Certified correlations of a spin-(1, 1, ½, ½) Heisenberg branched chain with four sites and two pendant spins per cell

Each cell n ∈ ℤ has spins aₙ, bₙ, cₙ and dₙ of lengths 1, 1, ½ and ½ (ħ = 1), and

H = Σₙ [aₙ·bₙ + bₙ·cₙ + 2 (bₙ·dₙ + dₙ·bₙ₊₁)].

Bound the mean of O = aₙ·bₙ, averaged over n, in every ground state, and then other correlations.

Bounds are rounded outwards (lower ones down, upper ones up). Widths come from the printed bounds.

The spectrum of O runs from −2 to 1. A matrix-product state of bond dimension χ = 48 has energy at most U = −4.6898 per cell. A ground state of H is a trial state for H + tΣₙO, so if that operator's energy is at least L(t), then t⟨O⟩ ≥ L(t) − U.

For t = 2, that operator is the sum of the translates of

K = 3 a₂·b₂ + b₂·c₂ + 2 b₂·d₂ + 2 d₁·b₂.

The sectors of K begin at −7.114 for total spin ½, −7.938 for 3/2, −2.526 for 5/2 and 5.5 for 7/2. So ⟨O⟩ ≥ (−7.938 + 4.6898)/2 ≥ −1.625.

For t = −1, take

K = b₂·c₂ + 2 b₂·d₂ + 0.25 d₁·b₂ + 1.75 d₂·b₃.

The cluster also holds a₂ and a₃, which this operator leaves free but the sectors count. The lowest sectors of K begin at −3.8664 for total spin ½, −3.8664 for 3/2 and −3.8664 for 5/2. So ⟨O⟩ ≤ (−3.867 + 4.6898)/(−1) ≤ −0.822.

Averaged over translations, any state's density matrix on the consecutive sites d₁, a₂, b₂, c₂, d₂, a₃, b₃, c₃, d₃ (written d₁…d₃) has equal marginals on its first and last five spins. Minimizing the energy over all such matrices, at round values of t picked with hindsight from the optimization below, gives:

t | L(t) | ⟨O⟩
−1 | −3.775 | ≤ −0.914
−0.5 | −4.118 | ≤ −1.143
−0.2 | −4.4680 | ≤ −1.109
0.2 | −4.9984 | ≥ −1.543
0.5 | −5.428 | ≥ −1.477
1 | −6.184 | ≥ −1.495

With t optimized for each side, and shown rounded, the interval closes as follows. Each row rests on separate certificates, which are not printed. Widths are fractions of the operator's spectral range.

best cluster tried of each length, by L(0) | L(0) | best t (lower, upper) | ⟨O⟩ | width | time
d₁…d₂ | −5.054 | 2.028, −0.878 | −1.624 to −0.417 | 40% | 0.09 s
d₁…a₃ | −4.995 | 1.32, −0.857 | −1.581 to −0.419 | 39% | 0.2 s
d₁…b₃ | −4.832 | 1.2448, −0.641 | −1.568 to −0.910 | 22% | 0.4 s
b₁…a₃ | −4.779 | 0.92, −0.5188 | −1.537 to −1.017 | 17% | 0.6 s
d₁…d₃ | −4.727 | 0.545, −0.378 | −1.475 to −1.153 | 11% | 2 s

Without any U, d₁…d₃ allows −2 to 1; with U = −3.49999 (χ = 1), −1.913 to 0.267; with U = −4.571 (χ = 2), −1.605 to −0.927; with U = −4.674 (χ = 4), −1.501 to −1.115.

The same method bounds other means. The last two columns, from the density matrix that gives L(0) and from the trial state, are uncertified.

operator | spectral range | proved on d₁…d₃ | width | at L(0) | trial state
aₙ·bₙ | 3 | −1.475 to −1.153 | 11% | −1.329 | −1.344
bₙ·cₙ | 1.5 | −0.788 to −0.518 | 18% | −0.664 | −0.672
bₙ·dₙ | 1.5 | −0.786 to −0.566 | 15% | −0.683 | −0.668
(aₙ·bₙ)² | 3 | 2.102 to 2.661 | 19% | 2.385 | 2.411
cₙ·dₙ | 1 | 0.178 to 0.246 | 6.8% | 0.224 | 0.221
dₙ·aₙ₊₁ | 1.5 | 0.381 to 0.485 | 6.9% | 0.448 | 0.442
aₙ·cₙ | 1.5 | 0.442 to 0.5 | 3.9% | 0.500 | 0.500
cₙ·aₙ₊₁ | 1.5 | 0.315 to 0.492 | 12% | 0.444 | 0.426
bₙ·aₙ₊₁ | 3 | −1.042 to −0.570 | 16% | −0.837 | −0.747

These averages over n have consequences. The spins aₙ and bₙ are entangled for at least some n, as −1.153 < −1, the limit for separable states. The spins bₙ and cₙ are entangled for at least some n, as −0.518 < −0.5. The spins bₙ and dₙ are entangled for at least some n, as −0.566 < −0.5.